Quantum bond vibrations in an acyclic C₁₀H₁₂ skeleton

In a Su–Schrieffer–Heeger model without Coulomb terms, 10 π electrons in all, each of spin ½, move on 10 carbon atoms, bonded along 1–2–3–4–5–6–7–8, 6–9–10. The one-electron matrix h has −t on each of the 9 bonds, and each t is the coordinate of its own untruncated oscillator, with the potential (t − 1)²/κ and the quantum ω. In units of an unstrained bond's hopping, κ = 0.6 and ω = 0.05. Enclose the ground energy E, counted from the free oscillators' zero-point energy.

Bounds are rounded outwards (lower ones down, upper ones up), and both terms of a bond's energy are rounded so as to lower it. The tables' gaps come from the printed numbers.

At t = 1, det(x + h) = (x − 1)²(x + 1)²(x⁶ − 7x⁴ + 12x² − 1). The occupied Hückel levels are −2.049, −1.647, −1.000, −1.000, −0.296, which before rounding give −11.985. A Lewis structure that doubles 1–2, 3–4, 5–6, 7–8, 9–10, at t = 1.6, gives E ≤ −5·2.6 = −13.

At any geometry the electrons' energy is at least −tr|X|, with X = h − μ, and tr|X| ≤ tr(A + XA⁻¹X)/2 for every matrix A > 0. That is quadratic in the t's, so H lies above a set of softened harmonic oscillators. For μ = 0 and a diagonal A, each atom adds −A/2. A bond gains −ct², with c the mean of 1/A on its two atoms, and its ground energy is −c/(1 − κc) + (ω/2)(√(1 − κc) − 1).
A = 1.9, as in McClelland's bound, gives E ≥ −10·0.95 − 9(0.7693 + 0.0044) = −16.4633. Better, take A = 1.5 on the three atoms with one bond, 2 on the six atoms with two bonds and 2.4 on the one atom with three bonds:
three bonds of type 1–2: c = 7/12, 1 − κc = 13/20, energy −0.8975 − 0.0049
three bonds of type 2–2: c = 1/2, 1 − κc = 7/10, energy −0.7143 − 0.0041
three bonds of type 2–3: c = 11/24, 1 − κc = 29/40, energy −0.6322 − 0.0038
So E ≥ −(3·1.5 + 6·2 + 1·2.4)/2 − 3·0.9024 − 3·0.7184 − 3·0.636 = −16.2204.

From above, relaxing the bonds to t = 1 + κp, with p the bond order, moves the levels to −2.78, −2.28, −1.55, −1.46, −0.56, at an elastic cost of 2.661. From the unrounded levels, that determinant gives E ≤ −14.595, and mixing in states with one phonon and one electron–hole pair gives E ≤ −14.606 (20 ms). The unrounded levels' HOMO–LUMO gap goes from 0.593 to 1.125. The tables give upper minus lower bound relative to the upper bound's gain over Hückel, here 2.621. The choice A = |X|, with μ at the Fermi level, makes the inequality exact at one geometry. At the relaxed one its diagonal is 1.39, 1.92, 1.73, 1.82, 1.72, 2.04, 1.89, 1.43, 1.89, 1.43. The first two rows are worked above, and each later bound is a separate certificate with a full matrix A.
A | E ≥ | gap
a number | −16.4633 | 71%
by number of bonds | −16.2204 | 62%
|X| with every t ≈ 1.40 | −15.038 | 16%
|X| at the relaxed geometry | −14.656 | 1.9%
optimized (8 ms) | −14.656 | 1.9%

At the relaxed geometry the comparison potential touches the true one and is convex, so for classical nuclei that geometry is the global minimum (to 10⁻⁶ in energy). The optimized A leaves frequencies of 0.59, 0.64, 0.67, 0.67, 0.73, 0.81, 0.82, 0.84, 0.85 times ω. Against the determinant it loses 0.061, 0.68% of that in the potential's minimum and 99.32% in zero-point energy, while the phonon admixture gains 0.011. Uncertified:
bonds | Hückel p | relaxed t | mean t in the lower bound
1–2 | 0.86 | 1.54 | 1.54
2–3 | 0.50 | 1.25 | 1.25
3–4 | 0.74 | 1.49 | 1.48
4–5 | 0.56 | 1.28 | 1.29
5–6 | 0.68 | 1.46 | 1.45
6–7, 6–9 | 0.44 | 1.23 | 1.23
7–8, 9–10 | 0.88 | 1.55 | 1.55

one change | range of relaxed t | E ≥, relaxed A | E ≥, optimized A | E ≤ | gap
ω = 0.03 | as above | −14.632 | −14.632 | −14.601 | 1.2%
ω = 0.3 | as above | −14.958 | −14.944 | −14.655 | 11%
ω = 0.5 | as above | −15.199 | −15.163 | −14.688 | 18%
ω = 1 | as above | −15.803 | −15.678 | −14.755 | 33%
κ = 0.1 | 1.04 to 1.09 | −12.427 | −12.426 | −12.415 | 2.6%
κ = 0.2 | 1.08 to 1.18 | −12.869 | −12.869 | −12.848 | 2.4%
κ = 0.3 | 1.12 to 1.27 | −13.313 | −13.313 | −13.283 | 2.3%
κ = 1.2 | 1.38 to 2.13 | −17.397 | −17.396 | −17.320 | 1.4%
κ = 1.5 | 1.44 to 2.43 | −18.793 | −18.793 | −18.707 | 1.3%